Free energy of the Ising ferromagnet in a field on the hexagonal diamond lattice

The infinite hexagonal diamond lattice has sites A, B, C and D in each cell (x,y,z). The bonds are A–B, A–B(−1,0,0), A–B(0,−1,0), A–D(0,0,−1), B–C, C–D, C–D(1,0,0), C–D(0,1,0) and their translates, where a bare letter means cell 0. Each site has a spin + or −, and δᵢⱼ is 1 for equal spins and 0 otherwise, while uᵢ is 1 for + and 0 for −. The Boltzmann weight has a factor (3/2)^δᵢⱼ for each bond and (3/2)^uᵢ for each site. Up to a shift of the energy's zero, that is H = −ΣJσᵢσⱼ − hΣσᵢ with βJ = 0.203 and βh = 0.203. Z sums these weights on a box of N sites with free boundaries. Bound p = lim (ln Z)/N, which is −βf per site.

Bounds are rounded outwards (lower ones down, upper ones up), and the gaps between them come from the printed numbers.

Give the states +, − independent probabilities (4/5, 1/5) on every site. By Gibbs–Bogoliubov, p is at least any state's entropy plus its mean log weight, here 0.5004 + (34/25) ln(3/2) + (4/5) ln(3/2), so p ≥ 1.3762.

Order the sites by z, then y, then x, then letter, and write the weight as a product of one factor W per site, which depends on that site and on a few earlier ones, its shield. Summing over the last site turns its W into a number R(shield), and so on backwards, so each site multiplies Z by between min R and max R. Moving a positive factor from some sites in one W to their translates in another leaves p unchanged, and can make R more even. Each site is numbered 0, and its shield 1, 2, … is the first k of its list, but always includes those before the semicolon, with which it interacts.
A: B(−1,0,0), B(0,−1,0), D(0,0,−1); D(0,1,−1), B(1,−1,0), D(1,0,−1), C(−1,0,0), C(1,−1,0), C(0,−1,0), D(1,1,−1)
B: A; D(0,1,−1), B(1,−1,0), D(1,0,−1), C(−1,0,0), C(1,−1,0), C(0,−1,0), D(1,1,−1), D(0,2,−1), D(−1,2,−1)
C: B; C(−1,0,0), C(1,−1,0), C(0,−1,0), C(2,−1,0), D(1,1,−1), D(1,−1,0), D(0,1,−1), D(0,2,−1), D(−1,2,−1)
D: C, C(−1,0,0), C(0,−1,0); D(−1,0,0), D(1,−1,0), D(0,−1,0), C(1,−1,0), D(2,−1,0), D(−1,−1,0), D(1,−2,0)

With nothing moved, only the sites that interact with site 0 matter.
A: W = (3/2)^(u₀ + δ₀₁ + δ₀₂ + δ₀₃), so R(+++) = 81/16 + 1 = 97/16, R(+−−) = R(−+−) = R(−−+) = 2×9/4 = 9/2, and otherwise R = 39/8.
B: W = (3/2)^(u₀ + δ₀₁), so R(+) = 9/4 + 1 = 13/4, R(−) = 2×3/2 = 3.
C: W = (3/2)^(u₀ + δ₀₁), so R(+) = 9/4 + 1 = 13/4, R(−) = 2×3/2 = 3.
D: W = (3/2)^(u₀ + δ₀₁ + δ₀₂ + δ₀₃), so R(+++) = 81/16 + 1 = 97/16, R(+−−) = R(−+−) = R(−−+) = 2×9/4 = 9/2, and otherwise R = 39/8.
Hence 9/2 × 3 × 3 × 9/2 ≤ e^(4p) ≤ 97/16 × 13/4 × 13/4 × 97/16, and 1.301 ≤ p ≤ 1.491.

At k = 1, move factors from 1 of A to 0 of B; 2 of A to 0 of B; 3 of A to 0 of D; 1 of B to 0 of A; 1 of C to 0 of B; 1 of D to 0 of C; 2 of D to 0 of C and 3 of D to 0 of C.
A: W = (3/2)^(u₀ + δ₀₁ + δ₀₂ + δ₀₃) · (9/10)^(u₁ + u₂ + u₃) · (7/6)^u₀, so R(+++) = 4.306 + 0.729 = 5.035, R(++−) = R(+−+) = R(−++) = 3.189 + 1.215 = 4.404, R(+−−) = R(−+−) = R(−−+) = 2.363 + 2.025 = 4.388, R(−−−) = 1.750 + 3.375 = 5.125.
B: W = (3/2)^(u₀ + δ₀₁) · (10/9)^(2u₀) · (6/7)^u₁ · (8/7)^u₀, so R(+) = 400/147 + 6/7 = 526/147, R(−) = 400/189 + 3/2 = 1367/378.
C: W = (3/2)^(u₀ + δ₀₁) · (7/8)^u₁ · (11/10)^(3u₀), so R(+) = 2.620 + 0.875 = 3.495, R(−) = 1.997 + 1.500 = 3.497.
D: W = (3/2)^(u₀ + δ₀₁ + δ₀₂ + δ₀₃) · (10/9)^u₀ · (10/11)^(u₁ + u₂ + u₃), so R(+++) = 4.226 + 0.751 = 4.977, R(++−) = R(+−+) = R(−++) = 3.099 + 1.240 = 4.339, R(+−−) = R(−+−) = R(−−+) = 2.273 + 2.045 = 4.318, R(−−−) = 1.667 + 3.375 = 5.042.
Hence, rounding outwards, 4.387 × 526/147 × 3.495 × 4.318 ≤ e^(4p) ≤ 5.125 × 1367/378 × 3.497 × 5.042, and 1.366 ≤ p ≤ 1.448.

Next, arbitrary moved factors are optimized for each side separately, the lower one by a local search. The upper bound is then the Markov entropy decomposition, which replaces the entropy per site by that of a site given its shield. Gaps are relative to Δ = p − 1.3013, the gain over uniformly random states, which is 0.0965 at the midpoint of the best bounds.
k | shield states | p ≥ | p ≤ | gap/Δ | time
1 | 20 | 1.387 | 1.440 | 55% | 0.2 s
2 | 24 | 1.389 | 1.417 | 29% | 0.2 s
3 | 32 | 1.392 | 1.417 | 26% | 0.2 s
4 | 64 | 1.3957 | 1.4022 | 6.7% | 0.2 s
6 | 256 | 1.3968 | 1.3999 | 3.2% | 0.5 s
8 | 1,024 | 1.3972 | 1.3987 | 1.6% | 1 s
10 | 4,096 | 1.39739 | 1.39828 | 0.92% | 8 s

The Bethe approximation, 1.39768, is not excluded by the bounds. At k = 6, the upper bound is 1.491 with nothing moved, 1.4400 with one-site factors, 1.4006 with pairs and 1.3999 with triples, as with all factors.

The local distribution that attains the k = 10 upper bound has, uncertified, ⟨δᵢⱼ⟩ = 0.689 and ⟨uᵢ⟩ = 0.748, against 0.680 and 0.800 in the product state. With the weight (3/2)^(uᵢ) changed to w^(uᵢ), w = 15/11 gives p ≤ 1.32910 and w = 33/20 gives p ≤ 1.47141. As p is convex in ln w, with slope ⟨uᵢ⟩, chords to p ≥ 1.39739 prove 0.716 ≤ ⟨uᵢ⟩ ≤ 0.777, averaged over sites.